A ladder of bounds on the lowest ¹A′, ³A′ and ³A″ levels of BeLiH⁶⁺ (isosceles triangle with apex angle 120°, R = 1 bohr)

Two electrons move in the continuum around fixed nuclei: Li and H are each a distance R from Be, at an angle of 120°, where R = 1. In atomic units Ĥ = h₁ + h₂ + 1/r₁₂, with h = −∇²/2 − 3/r_Li − 4/r_Be − 1/r_H. Energies omit the nuclear repulsion, 4/1 + 12/1 + 3/1.732 ≈ 17.732. The point group is Cs, with Li at (0.70, 0, 0), Be at (−0.29, −0.16, 0) and H at (−0.92, 0.62, 0). In each of the sectors ¹A′ (totally symmetric), ³A′ and ³A″ (transforming like z), the levels are E₀ ≤ E₁ ≤ …, with each multiplet counted once. Enclose E₀.

Bounds are rounded outwards (lower ones and ρ down, upper ones up). Percentage gaps come from the printed numbers.

The simplest bound unites the centres. With the hydrogen-like g_A = −∇²/2 − 8/r_A, h = (3/8)g_Li + (1/2)g_Be + (1/8)g_H, so dropping the repulsion and filling each g's shells gives at least −64 for singlets (1s²) and −40 for triplets (1s 2s). The states of h below −1.59 are counted by the eigenvalues above 1 of its Birman–Schwinger kernel. Expanding that in 1950 Sturmians, with a bound on the rest, shows that eigenvalue number 30 is at most 0.973, so there are only 29: 19×a′ + 10×a″. Gaussian orbitals |i⟩ approximate those, and 6×a′ + 2×a″ more allow for correlation. Bounds on their residuals prove h ≥ Σ eᵢ|i⟩⟨i| − 1.59(1 − P), where P projects on all 37. These are the main ones used below, with their radius about the centre of charge, their mean inverse distance from each kind of centre (which shows where they sit) and their e:

orbital | √⟨r²⟩ | ⟨1/r_Li⟩ | ⟨1/r_Be⟩ | ⟨1/r_H⟩ | e
1a′ | 0.526 | 1.15 | 3.84 | 0.97 | −12.123
2a′ | 0.819 | 3.03 | 1.35 | 0.64 | −8.695
3a′ | 1.05 | 0.86 | 1.25 | 1.34 | −5.593
1a″ | 1.04 | 0.98 | 1.21 | 0.76 | −5.274
4a′ | 1.3 | 0.77 | 1.19 | 0.95 | −4.728
5a′ | 1.2 | 1.16 | 1.10 | 0.74 | −4.046
2a″ | 1.5 | 0.87 | 0.82 | 0.67 | −3.455
3a″ | 1.7 | 0.65 | 0.72 | 0.64 | −3.051
4a″ | 2.2 | 0.55 | 0.64 | 0.49 | −2.711

¹A′ has 25·26/2 (a′⊗a′) + 12·13/2 (a″⊗a″) = 403 configurations. ³A′ has 25·24/2 (a′⊗a′) + 12·11/2 (a″⊗a″) = 366 configurations. ³A″ has 25·12 (a′⊗a″) = 300 configurations. Without repulsion a configuration has its bare energy, the sum of its e. A state with an electron outside P is only known to lie above −12.123 − 1.59 = −13.713, a ceiling on every bound from these orbitals. Bazley's projection restores part of the repulsion: by Cauchy–Schwarz, 1/r₁₂ is at least the operator that is (Q r₁₂ Q)⁻¹ on a set Q of configurations and 0 elsewhere, so that replacement lowers every level.

Alone in Q, a configuration is lifted by 1/⟨r₁₂⟩, which is less than its true ⟨1/r₁₂⟩, while the others stay at their bare energies. The lowest few are:

sector | configuration | bare | ⟨r₁₂⟩ | bare + 1/⟨r₁₂⟩ | ⟨1/r₁₂⟩
¹A′ | (1a′)² | −12.123 − 12.123 = −24.246 | 0.5808 | −22.52 | 2.38
¹A′ | 1a′ 2a′ | −12.123 − 8.695 = −20.818 | 0.9378 | −19.75 | 1.45
¹A′ | 1a′ 3a′ | −12.123 − 5.593 = −17.716 | 1.023 | −16.74 | 1.28
¹A′ | (2a′)² | −8.695 − 8.695 = −17.390 | 0.7625 | −16.08 | 1.87
³A′ | 1a′ 2a′ | −12.123 − 8.695 = −20.818 | 1.091 | −19.90 | 1.03
³A′ | 1a′ 3a′ | −12.123 − 5.593 = −17.716 | 1.116 | −16.82 | 1.05
³A′ | 1a′ 4a′ | −12.123 − 4.728 = −16.851 | 1.240 | −16.04 | 0.952
³A′ | 1a′ 5a′ | −12.123 − 4.046 = −16.169 | 1.262 | −15.38 | 0.945
³A″ | 1a′ 1a″ | −12.123 − 5.274 = −17.397 | 1.112 | −16.50 | 1.06
³A″ | 1a′ 2a″ | −12.123 − 3.455 = −15.578 | 1.497 | −14.91 | 0.788
³A″ | 1a′ 3a″ | −12.123 − 3.051 = −15.174 | 1.658 | −14.57 | 0.704
³A″ | 1a′ 4a″ | −12.123 − 2.711 = −14.834 | 2.086 | −14.35 | 0.599

With Q made of all configurations of the lowest orbitals (32 s in all), each sector's first two levels are bounded as follows:

orbitals | size of Q in ¹A′ | E₀ ≥ | E₁ ≥ | size of Q in ³A′ | E₀ ≥ | E₁ ≥ | size of Q in ³A″ | E₀ ≥ | E₁ ≥
1 | 1 | −22.525 | −20.818 | 0 | −20.818 | −17.716 | 0 | −17.397 | −15.578
2 | 3 | −22.468 | −19.657 | 1 | −19.902 | −17.716 | 0 | −17.397 | −15.578
3 | 6 | −22.453 | −19.656 | 3 | −19.900 | −16.851 | 0 | −17.397 | −15.578
4 | 7 | −22.449 | −19.656 | 3 | −19.900 | −16.851 | 3 | −16.496 | −15.578
6 | 16 | −22.407 | −19.635 | 10 | −19.883 | −16.807 | 5 | −16.488 | −15.578
9 | 31 | −22.399 | −19.601 | 22 | −19.867 | −16.802 | 14 | −16.479 | −15.174
13 | 55 | −22.392 | −19.600 | 42 | −19.867 | −16.774 | 36 | −16.451 | −14.899
29 | 245 | −22.374 | −19.583 | 216 | −19.857 | −16.763 | 190 | −16.440 | −14.874
33 | 331 | −22.309 | −19.546 | 298 | −19.837 | −16.752 | 230 | −16.435 | −14.873
37 | 403 | −22.229 | −19.484 | 366 | −19.820 | −16.723 | 300 | −16.401 | −14.850

For a normalized ψ of K symmetrized correlated Gaussians, λ = ⟨Ĥ⟩ is an upper bound and r = (Ĥ − λ)ψ is the residual. If λ < ρ ≤ E₁, then (Ĥ − E₀)(Ĥ − ρ) ≥ 0, which gives Temple's E₀ ≥ λ − ‖r‖²/(ρ − λ). Even with half its kinetic energy, h is certified to stay above −22. So with T the electrons' kinetic energy and any s > 0, Ĥ + c ≥ (T + s)/2 for c = 44 + s/2. Dividing the product by Ĥ + c discounts the residual's short wavelengths, and gives the weighted bound E₀ ≥ λ − μ(ρ + c)/(ρ − λ) for a certified μ ≥ 2⟨r|(T + s)⁻¹|r⟩. Both norms are rounded up far enough to cover the rounding of λ.

¹A′ has ρ = −19.484, s = 10 and c = 49:

K | λ | ‖r‖² | μ | Temple's bound | weighted bound | seconds
4 | −21.802 | 83.8 | 0.405 | −58.0 | −26.960 | 0.2
8 | −21.993 | 55.6 | 0.130 | −44.2 | −23.523 | 0.5
16 | −22.040 | 30.2 | 0.0345 | −33.9 | −22.439 | 1
32 | −22.0547 | 15.4 | 0.00586 | −28.05 | −22.1220 | 2.2
64 | −22.05691 | 6.38 | 0.000726 | −24.54 | −22.06524 | 5.6
128 | −22.057176 | 3.06 | 7.65×10⁻⁵ | −23.25 | −22.058054 | 16
256 | −22.057201 | 1.41 | 1.03×10⁻⁵ | −22.606 | −22.057320 | 54

In the last row ρ − λ = 2.573201, so the weighted bound subtracts 1.03×10⁻⁵·29.516/2.573201 ≤ 0.000119.

³A′ has ρ = −16.723, s = 10 and c = 49:

K | λ | ‖r‖² | μ | Temple's bound | weighted bound | seconds
4 | −19.571 | 78.3 | 0.404 | −47.1 | −24.150 | 0.2
8 | −19.736 | 51.6 | 0.118 | −36.9 | −21.001 | 0.4
16 | −19.784 | 26.4 | 0.0291 | −28.41 | −20.091 | 0.8
32 | −19.7971 | 15.7 | 0.00591 | −24.91 | −19.8592 | 1.7
64 | −19.79957 | 6.60 | 0.000566 | −21.95 | −19.80551 | 5.0
128 | −19.799784 | 2.56 | 7.09×10⁻⁵ | −20.632 | −19.800528 | 14
256 | −19.799809 | 1.13 | 1.08×10⁻⁵ | −20.168 | −19.799923 | 52

In the last row ρ − λ = 3.076809, so the weighted bound subtracts 1.08×10⁻⁵·32.277/3.076809 ≤ 0.000114.

³A″ has ρ = −14.85, s = 10 and c = 49:

K | λ | ‖r‖² | μ | Temple's bound | weighted bound | seconds
4 | −16.193 | 49.6 | 0.223 | −53.2 | −21.864 | 0.3
8 | −16.327 | 33.0 | 0.0804 | −38.7 | −18.186 | 0.6
16 | −16.364 | 21.6 | 0.0231 | −30.7 | −16.886 | 1.3
32 | −16.3751 | 8.33 | 0.00405 | −21.84 | −16.4658 | 3.3
64 | −16.3767 | 5.26 | 0.000992 | −19.83 | −16.3989 | 7.5
128 | −16.37707 | 1.49 | 0.000213 | −17.353 | −16.38184 | 22
256 | −16.37712 | 1.25 | 7.27×10⁻⁵ | −17.196 | −16.37875 | 70

In the last row ρ − λ = 1.52712, so the weighted bound subtracts 7.27×10⁻⁵·34.15/1.52712 ≤ 0.00163.

Here are the lower bounds together. In brackets is each one's gap to the best upper bound, relative to the ionization energy (the ion's ground energy, from a separate trial function, less this level's upper bound: −12.121 + 22.057 = 9.936 for ¹A′, −12.121 + 19.799 = 7.678 for ³A′, −12.121 + 16.377 = 4.256 for ³A″).

method | ¹A′ | ³A′ | ³A″
united centres | −64 (422%) | −40 (263%) | −40 (555%)
bare | −24.246 (22%) | −20.818 (13%) | −17.397 (24%)
Bazley, one configuration | −22.525 (4.7%) | −19.902 (1.3%) | −16.498 (2.8%)
Bazley, 37 orbitals | −22.229 (1.7%) | −19.820 (0.26%) | −16.401 (0.56%)
Temple | −22.606 (5.5%) | −20.168 (4.8%) | −17.196 (19%)
weighted | −22.057320 (0.0012%) | −19.799923 (0.0015%) | −16.37875 (0.038%)
E₀ ∈ | [−22.057320, −22.057201] | [−19.799923, −19.799809] | [−16.37875, −16.37712]

³A′ − ¹A′ is in [2.257278, 2.257511], and the first row whose bound on ³A′ proves that order is "bare". ³A″ − ¹A′ is in [5.678451, 5.680200], and the first row whose bound on ³A″ proves that order is "bare". Adding at least 17.732 for the centres puts ¹A′ above −4.326, at least 9.271 above separated ground-state Be²⁺ + Li³⁺ + H⁺ (at most −(4 − 5/16)² ≤ −13.597, by a screened 1s² trial function). Adding at least 17.732 for the centres puts ³A′ above −2.068, at least 10.432 above separated ground-state Be³⁺ + Li²⁺ + H⁺ (−8 − 9/2 = −12.5). The lowest triplet is ³A′, as the same methods give ³A″ ≥ −16.37875. The last trial functions have these means, which are not bounds (Σ runs over the electrons, and equivalent centres are averaged):

state | kinetic energy | r₁₂ | 1/r₁₂ | Σ1/r_Li | Σ1/r_Be | Σ1/r_H
¹A′ | 12.943 | 0.689 | 1.985 | 2.560 | 6.852 | 1.896
³A′ | 13.852 | 1.12 | 0.993 | 4.162 | 5.136 | 1.615
³A″ | 10.204 | 1.21 | 0.973 | 2.111 | 4.882 | 1.693